From density inequalities to an energy bound: Fe¹⁹⁺

Fe¹⁹⁺ (nitrogen-like iron) has 7 electrons and a fixed nucleus, with H = Σᵢ(−½∇ᵢ² − 26/rᵢ) + W (continuum, nonrelativistic, atomic units), where W sums 1/rᵢⱼ over 21 pairs. A state with density ρ has kinetic energy T ≥ K∫ρ^(5/3) with K = 2.235 (Lieb–Thirring, with Frank, Hundertmark, Jex and Nam's constant), and ⟨W⟩ ≥ D(ρ) − C∫ρ^(4/3) with C = 1.68 (Lieb–Oxford), where D is the Hartree energy. Use them to bound Fe¹⁹⁺'s lowest energy E.

Bounds are rounded outwards (lower ones down, upper ones up). Gaps and percentages come from the printed numbers.

The Hartree–Fock determinant 1s² 2s² 2p³ ⁴S° gives E ≤ −990.3. It has T = 990.3 against K∫ρ^(5/3) = 682.6, and a repulsion 31.1 below its Hartree energy against the allowance C∫ρ^(4/3) = 61.7 (ρ spherically averaged). So Lieb–Thirring gives away 307.7, or 31% of T, and Lieb–Oxford 30.6.

Without W, Lieb–Thirring gives E ≥ −1.471 × 26² × 7^(1/3) ≥ −1903, where the exact shells give −26²(2/2 + 5/8) ≥ −1098.5. To keep W, use D(ρ) ≥ ∫Vρ − D(σ), which drops D(ρ − σ) ≥ 0. Here σ is a sum of Gaussians of charges q and radii a, with the potential V = Σq erf(r/a)/r. Then E ≥ 7μ − D(σ) + ∫min[Kρ^(5/3) − Cρ^(4/3) − (26/r − V + μ)ρ], minimized over ρ at each point. With (q, a) = (0.07, 0.0037), (0.42, 0.016), (1.58, 0.05), (4.91, 0.13) and μ = −61, E ≥ −1789. That is still 690.5 below the bare shells.

Instead, apply Lieb–Thirring only to a share ε of T, just to tame the concave term, and keep the rest exact. As f(ρ) = εKρ^(5/3) − Cρ^(4/3) ≥ −C²ρ/(4εK), that costs about εT + 7C²/(4εK) = 990.3ε + 2.21/ε, which suggests ε ≈ 0.047. The full bound is best at ε = 0.046, which leaves 7 electrons in h = −0.477∇² − 26/r + V − C²/(0.184K), a shift of about 6.86. Then (q, a) = (0.45, 0.023), (1.31, 0.05), (5.16, 0.19) gives D(σ) ≤ 137.71 (the unrounded sum of self-energies near 3.51, 13.7, 55.9 and cross terms near 12.1, 13.7, 38.8) and, per electron, the lower bounds 1s² −300.33, 2s² −65.11, 2p³ −61.79, so E ≥ −916.25 − 137.71 ≥ −1054.0.

A better line under f is a tangent to its convex envelope g, taken at the local value of σ: f(ρ) ≥ g(σ) + g′(σ)(ρ − σ). For ε = 0.059, g = f above ρ = (C/(2εK))³ = 258, where the determinant has about 1.7 electrons. Now h = −0.4705∇² − 26/r + V + g′(σ), with (q, a) = (0.24, 0.019), (1.47, 0.045), (5.24, 0.19). The tables give its terms at a few radii (adding V's parts as rounded), and then its filled levels beside the unscreened ones.

r | σ | V | g′(σ)
0.05 | 977 | 4.8 + 26.0 + 30.4 = 61.2 | −0.588
0.1 | 125 | 2.4 + 14.7 + 28.5 = 45.6 | −5.35
0.2 | 45.3 | 1.2 + 7.3 + 22.6 = 31.1 | −5.35
0.5 | 0.135 | 0.5 + 2.9 + 10.5 = 13.9 | −5.35

subshell | electrons | −26²/(1.882n²) | determinant's orbital energy | level ≥
1s | 2 | −359 | −296 | −294.08
2s | 2 | −89.8 | −60.4 | −63.67
2p | 3 | −89.8 | −58.1 | −61.00

With D(σ) ≤ 138.12 (the unrounded sum of self-energies near 1.21, 19.2, 57.7 and cross terms near 8.15, 7.43, 44.5) and ∫[σg′(σ) − g(σ)] ≤ 11.27, E ≥ −898.50 − 138.12 − 11.27 ≥ −1047.9. Other shares, with σ refitted, give:

ε | constant shift: E ≥ | tangent: E ≥ | gain
0.01 | −1190.3 | −1190.3 | none
0.03 | −1063.0 | −1062.4 | 0.6
0.1 | −1088.4 | −1055.9 | 32.5
0.2 | −1210.6 | −1090.5 | 120.1

Evaluating each step in the determinant splits the gap (uncertified):

step | constant, ε = 0.046 | tangent, ε = 0.059
Lieb–Oxford | 30.6 | 30.6
Lieb–Thirring on εT | 14.2 | 18.2
replacing f by a line | 17.7 | 7.8
D(ρ − σ) | 0.1 | 0.1
the rest (orbital relaxation, mesh and rounding) | 1.1 | 0.9

The pointwise, constant and tangent bounds miss the determinant by 81%, 6.4% and 5.8% of its energy. In the last, Lieb–Oxford causes 53% of the gap. The bound −1047.9 closes 47% of the bare shells' gap. Onsager's smearing, which needs no share of T, gives the best bound, E ≥ −1013.1. The pointwise, constant and tangent bounds took 1, 2 and 4 seconds, but the constant one started from the σ of Onsager's bound, which took 3.